A sum of squares for free fermions on an open chain of eight sites

The c are fermion operators, and n = c†c. There are N particles. Enclose the lowest eigenvalue E₀ of
  (a) H = 2n₃ + 2n₆ − (c†₁c₂ + 3c†₂c₃ + 2c†₃c₄ + 2c†₄c₅ + 2c†₅c₆ + 3c†₆c₇ + c†₇c₈ + h.c.); N = 2
  (b) H = −2n₂ − 2n₄ − 2n₅ − 2n₇ − (c†₁c₂ + 2c†₂c₃ + c†₃c₄ + 2c†₄c₅ + c†₅c₆ + 2c†₆c₇ + c†₇c₈ + h.c.); N = 5

Bounds are rounded outwards (lower ones down, upper ones up). Unless stated otherwise, percentages come from the rounded numbers as printed.

(a) The aim is to write the energy as a constant plus squares A†A, whose means cannot be negative. H is unchanged by complex conjugation and the site permutation (1 8)(2 7)(3 6)(4 5). Average the ground state over the group that these generate, and write ≃ between operators that then have equal means. Then H ≃ 4n₃ − 4c†₁c₂ − 12c†₂c₃ − 8c†₃c₄ − 4c†₄c₅. Take
  A₁ = c₄ − 9c₅ + 23c₆ − 14c₇
    A₁†A₁ = n₄ + 81n₅ + 529n₆ + 196n₇ − (9c†₄c₅ − 23c†₄c₆ + 14c†₄c₇ + 207c†₅c₆ − 126c†₅c₇ + 322c†₆c₇ + h.c.) ≃ 196n₂ + 529n₃ + 82n₄ − 644c†₂c₃ + 252c†₂c₄ − 28c†₂c₅ − 414c†₃c₄ + 46c†₃c₅ − 18c†₄c₅
  A₂ = 2c₁ − c₂
    A₂†A₂ = 4n₁ + n₂ − (2c†₁c₂ + h.c.) ≃ 4n₁ + n₂ − 4c†₁c₂
  A₃ = c₂ − 2c₄ + c₅
    A₃†A₃ = n₂ + 4n₄ + n₅ − (2c†₂c₄ − c†₂c₅ + 2c†₄c₅ + h.c.) ≃ n₂ + 5n₄ − 4c†₂c₄ + 2c†₂c₅ − 4c†₄c₅
  A₄ = 6c†₂ + 6c†₃ + 5c†₄ + 4c†₅
    A₄†A₄ = 113 − 36n₂ − 36n₃ − 25n₄ − 16n₅ − (36c†₂c₃ + 30c†₂c₄ + 24c†₂c₅ + 30c†₃c₄ + 24c†₃c₅ + 20c†₄c₅ + h.c.) ≃ 113 − 36n₂ − 36n₃ − 41n₄ − 72c†₂c₃ − 60c†₂c₄ − 48c†₂c₅ − 60c†₃c₄ − 48c†₃c₅ − 40c†₄c₅
  (Σn − 2) ≃ −2 + 2n₁ + 2n₂ + 2n₃ + 2n₄, whose mean is 0
Let W = A₁†A₁ + 60A₂†A₂ + 45A₃†A₃ + A₄†A₄ − 133(Σn − 2), and compare it with the energy term by term:
operator | coefficient in W | in 60H
c†₁c₂ | 60·(−4) = −240 | −240
c†₂c₃ | −644 − 72 = −716 | −720
c†₃c₄ | −414 − 60 = −474 | −480
c†₄c₅ | −18 + 45·(−4) − 40 = −238 | −240
n₃ | 529 − 36 − 133·2 = 227 | 240
n₄ | 82 + 45·5 − 41 − 133·2 = 0 | 0
c†₃c₅ | 46 − 48 = −2 | 0
c†₂c₅ | −28 + 45·2 − 48 = 14 | 0
c†₂c₄ | 252 + 45·(−4) − 60 = 12 | 0
n₂ | 196 + 60 + 45 − 36 − 133·2 = −1 | 0
n₁ | 60·4 − 133·2 = −26 | 0
1 | 113 − 133·(−2) = 379 | 0
So 60H ≃ W − 379 + 26n₁ + n₂ + 13n₃ − 4c†₂c₃ − 12c†₂c₄ − 14c†₂c₅ − 6c†₃c₄ + 2c†₃c₅ − 2c†₄c₅. As ⟨W⟩ ≥ 0 and products of n's have means in [0, 1] and the other terms in [−½, ½], E₀ ≥ (−379 − 2 − 6 − 7 − 3 − 1 − 1)/60 = −6.65.

For an upper bound, fill the orthogonal orbitals (0, 0, 0, 2, 3, 4, 4, 1) and (1, 4, 4, 3, 1, −1, −1, −1). Then γᵢⱼ = ⟨c†ᵢcⱼ⟩ is the sum of vᵢvⱼ/|v|² over the orbitals v, so γ₁₁ = 1/46, γ₂₂ = γ₃₃ = γ₂₃ = 8/23, γ₄₄ = 13/46, γ₅₅ = 5/23, γ₆₆ = γ₇₇ = γ₆₇ = 17/46, γ₈₈ = 1/23, γ₁₂ = 2/23, γ₃₄ = 6/23, γ₄₅ = 9/46, γ₅₆ = 11/46, γ₇₈ = 5/46. This gives −2·(2/23) − 6·(8/23) − 4·(6/23) − 4·(9/46) − 4·(11/46) − 6·(17/46) − 2·(5/46) = −172/23 from the hopping and 2·(8/23) + 2·(17/46) = 33/23 from the site terms. So ⟨H⟩ = −139/23 ≤ −6.0434.

Hence −6.65 ≤ E₀ ≤ −6.0434, a gap of 8.1% of the energy that the trial state gains by hopping (7.478). Numerically (uncertified) E₀ ≈ −6.1958, so the lower bound has 75% of the slack. Of the unrounded lower bound's slack in the ground state, in shares rounded to add up, the squares in turn hold 1%, 9%, 3%, 20%, and the leftover terms 67%.

(b) Average as before. Then H ≃ −4n₂ − 4n₄ − 4c†₁c₂ − 8c†₂c₃ − 4c†₃c₄ − 4c†₄c₅. Take
  A₁ = c₄ − 2c₅ + 5c₆ − 3c₇ + 2c₈
    A₁†A₁ = n₄ + 4n₅ + 25n₆ + 9n₇ + 4n₈ − (2c†₄c₅ − 5c†₄c₆ + 3c†₄c₇ − 2c†₄c₈ + 10c†₅c₆ − 6c†₅c₇ + 4c†₅c₈ + 15c†₆c₇ − 10c†₆c₈ + 6c†₇c₈ + h.c.) ≃ 4n₁ + 9n₂ + 25n₃ + 5n₄ − 12c†₁c₂ + 20c†₁c₃ − 8c†₁c₄ + 4c†₁c₅ − 30c†₂c₃ + 12c†₂c₄ − 6c†₂c₅ − 20c†₃c₄ + 10c†₃c₅ − 4c†₄c₅
  A₂ = c†₁ − c†₂ + 2c†₃ + 11c†₄ + 10c†₅
    A₂†A₂ = 227 − n₁ − n₂ − 4n₃ − 121n₄ − 100n₅ + (c†₁c₂ − 2c†₁c₃ − 11c†₁c₄ − 10c†₁c₅ + 2c†₂c₃ + 11c†₂c₄ + 10c†₂c₅ − 22c†₃c₄ − 20c†₃c₅ − 110c†₄c₅ + h.c.) ≃ 227 − n₁ − n₂ − 4n₃ − 221n₄ + 2c†₁c₂ − 4c†₁c₃ − 22c†₁c₄ − 20c†₁c₅ + 4c†₂c₃ + 22c†₂c₄ + 20c†₂c₅ − 44c†₃c₄ − 40c†₃c₅ − 220c†₄c₅
  A₃ = 3c†₁ + 10c†₂ + 6c†₃ + c†₄
    A₃†A₃ = 146 − 9n₁ − 100n₂ − 36n₃ − n₄ − (30c†₁c₂ + 18c†₁c₃ + 3c†₁c₄ + 60c†₂c₃ + 10c†₂c₄ + 6c†₃c₄ + h.c.) ≃ 146 − 9n₁ − 100n₂ − 36n₃ − n₄ − 60c†₁c₂ − 36c†₁c₃ − 6c†₁c₄ − 120c†₂c₃ − 20c†₂c₄ − 12c†₃c₄
  A₄ = 2c†₅ + c†₆ − c†₈
    A₄†A₄ = 6 − 4n₅ − n₆ − n₈ − (2c†₅c₆ − 2c†₅c₈ − c†₆c₈ + h.c.) ≃ 6 − n₁ − n₃ − 4n₄ + 2c†₁c₃ + 4c†₁c₄ − 4c†₃c₄
  (Σn − 5) ≃ −5 + 2n₁ + 2n₂ + 2n₃ + 2n₄, whose mean is 0
Let W = 4A₁†A₁ + A₂†A₂ + 3A₃†A₃ + 16A₄†A₄ + 14(Σn − 5):
operator | in W | in 60H
c†₁c₂ | 4·(−12) + 2 + 3·(−60) = −226 | −240
c†₂c₃ | 4·(−30) + 4 + 3·(−120) = −476 | −480
c†₃c₄ | 4·(−20) − 44 + 3·(−12) + 16·(−4) = −224 | −240
c†₄c₅ | 4·(−4) − 220 = −236 | −240
n₂ | 4·9 − 1 + 3·(−100) + 14·2 = −237 | −240
n₄ | 4·5 − 221 + 3·(−1) + 16·(−4) + 14·2 = −240 | −240
c†₃c₅ | 4·10 − 40 = 0 | 0
c†₂c₅ | 4·(−6) + 20 = −4 | 0
c†₁c₅ | 4·4 − 20 = −4 | 0
c†₂c₄ | 4·12 + 22 + 3·(−20) = 10 | 0
c†₁c₄ | 4·(−8) − 22 + 3·(−6) + 16·4 = −8 | 0
n₃ | 4·25 − 4 + 3·(−36) + 16·(−1) + 14·2 = 0 | 0
c†₁c₃ | 4·20 − 4 + 3·(−36) + 16·2 = 0 | 0
n₁ | 4·4 − 1 + 3·(−9) + 16·(−1) + 14·2 = 0 | 0
1 | 227 + 3·146 + 16·6 + 14·(−5) = 691 | 0
So 60H ≃ W − 691 − 3n₂ − 14c†₁c₂ + 8c†₁c₄ + 4c†₁c₅ − 4c†₂c₃ − 10c†₂c₄ + 4c†₂c₅ − 16c†₃c₄ − 4c†₄c₅. Thus E₀ ≥ (−691 − 3 − 7 − 4 − 2 − 2 − 5 − 2 − 8 − 2)/60 = −121/10 = −12.1.

For an upper bound, take the product (unnormalized; a ket lists its sites' occupations, and its own creation operators stand in the order of those sites):
  4|110⟩ + 3|101⟩ + 2|011⟩ on sites 1, 2 and 3, with ⟨c†₁c₂⟩ = 6/29, ⟨c†₂c₃⟩ = 12/29, ⟨n₂⟩ = 20/29
  3|11100⟩ + 6|11010⟩ + 2|11001⟩ + 3|10110⟩ + 2|10101⟩ + 2|10011⟩ + 2|01110⟩ + 2|01101⟩ + 2|01011⟩ on sites 4, 5, 6, 7 and 8, with ⟨c†₄c₅⟩ = 7/39, ⟨c†₅c₆⟩ = ⟨c†₇c₈⟩ = 11/39, ⟨c†₆c₇⟩ = 1/3, ⟨n₄⟩ = 11/13, ⟨n₅⟩ = 61/78, ⟨n₇⟩ = 19/26
The blocks are created one after another. Between two of them, hopping has mean 0, and densities are independent. This gives −2·(6/29) − 4·(12/29) − 4·(7/39) − 4·(11/39) − 4·(1/3) = −5936/1131 from the hopping and −2·(20/29) − 2·(11/13) − 2·(61/78) − 2·(19/26) = −6896/1131 from the site terms. So ⟨H⟩ ≤ −11.3457.

Hence −12.1 ≤ E₀ ≤ −11.3457, a gap of 14% of the energy that the trial state gains by hopping (5.248). Numerically E₀ ≈ −11.6319, so the lower bound has 62% of the slack. The squares hold 2%, 9%, 1%, 4%, and the leftover terms 84%.